A ring of 18 squares around 1/3 of a flux quantum

· · A B · ·
· C D E F ·
· G ○ ○ H I
J K L M N O
P Q R · · ·

A flux f = 1/3 threads the hole ○, and the lettered unit squares are field-free, with Neumann walls. Bound the lowest eigenvalue λ₁ of the continuum magnetic Laplacian.

Bounds, including those on the difference between two levels, are rounded outwards (lower ones down, upper ones up). Gaps and that difference come from the printed bounds.

For an upper bound, let ψ have constant modulus, and let its phase change only across the strips from the hole to the outside: G and M of length 1; AD, BE, HI and LR of length 2. They add like resistors, to Σ1/length = 4, so λ₁ ≤ (2π/3)²/(18×4) ≤ 0.0610.

From below, split ψ into its means on the squares and a remainder, which costs at least π². That gives 1/λ₁ ≤ 1/a + 1/π², where a is the lowest level of the squares' graph Laplacian, with the phase 2π/3 on KL and QR. Less 0.0257, that matrix has these Gaussian pivots:

square | neighbours | diagonal | pivot
A | B D | 1.9743 | 1.974
B | A E | 1.9743 | 1.468
C | D G | 1.9743 | 1.974
D | A C E | 2.9743 | 1.786
E | B D F | 2.9743 | 1.280
F | E H | 1.9743 | 1.193
G | C K | 1.9743 | 1.136
H | F I N | 2.9743 | 2.081
I | H O | 1.9743 | 1.494
J | K P | 1.9743 | 1.974
K | G J L Q | 3.9743 | 2.557
L | K M R | 2.9743 | 2.583
M | L N | 1.9743 | 1.587
N | H M O | 2.9743 | 1.714
O | I N | 1.9743 | 0.281
P | J Q | 1.9743 | 1.342
Q | K P R | 2.9743 | 1.321
R | L Q | 1.9743 | 0.00022

All 18 are positive, so a > 0.0257 and λ₁ ≥ 0.0256. On Crouzeix–Raviart triangles of diameter h:

h | edges | Liu's bound | linear Ritz | gap/Ritz | time
1 | 122 | 0.0288 | 0.0382 | 25% | 10 ms
1/2 | 460 | 0.0312 | 0.0350 | 11% | 20 ms
1/4 | 1784 | 0.0322 | 0.0338 | 4.7% | 50 ms
1/8 | 7024 | 0.03269 | 0.03329 | 1.8% | 0.2 s

Given Liu's bound on a higher level, Lehmann–Goerisch with quartic elements encloses two.

f | graph bound | given | λ₁ | λ₂ | strips' bound
1/12 | 0.00163 | λ₃ ≥ 0.32 | 0.002107 to 0.002108 | 0.1997 to 0.1999 | π²/2592 ≤ 0.00381
1/6 | 0.00654 | λ₃ ≥ 0.337 | 0.008396 to 0.008398 | 0.1778 to 0.1780 | π²/648 ≤ 0.0153
1/4 | 0.0145 | λ₃ ≥ 0.357 | 0.01875 to 0.01876 | 0.1512 to 0.1513 | π²/288 ≤ 0.0343
1/3 | 0.0256 | λ₃ ≥ 0.373 | 0.03298 to 0.03299 | 0.1239 to 0.1240 | π²/162 ≤ 0.0610
5/12 | 0.0391 | λ₃ ≥ 0.384 | 0.05062 to 0.05064 | 0.09791 to 0.09793 | 25π²/2592 ≤ 0.0952
1/2 | 0.0505 | λ₃ ≥ 0.387 | 0.06663 to 0.06664 | 0.07906 to 0.07907 | π²/72 ≤ 0.138

At f = 1/2 they avoid crossing by 0.0124 to 0.0125, and the lower quartic state has these probabilities, in percent and uncertified:

   ·    ·  0.9  0.4    ·    ·
   ·  3.6  1.4  0.2  0.4    ·
   ·  6.8    ○    ○  2.0  2.6
11.9 10.4  9.5  6.8  4.1  3.4
12.7 11.9 11.0    ·    ·    ·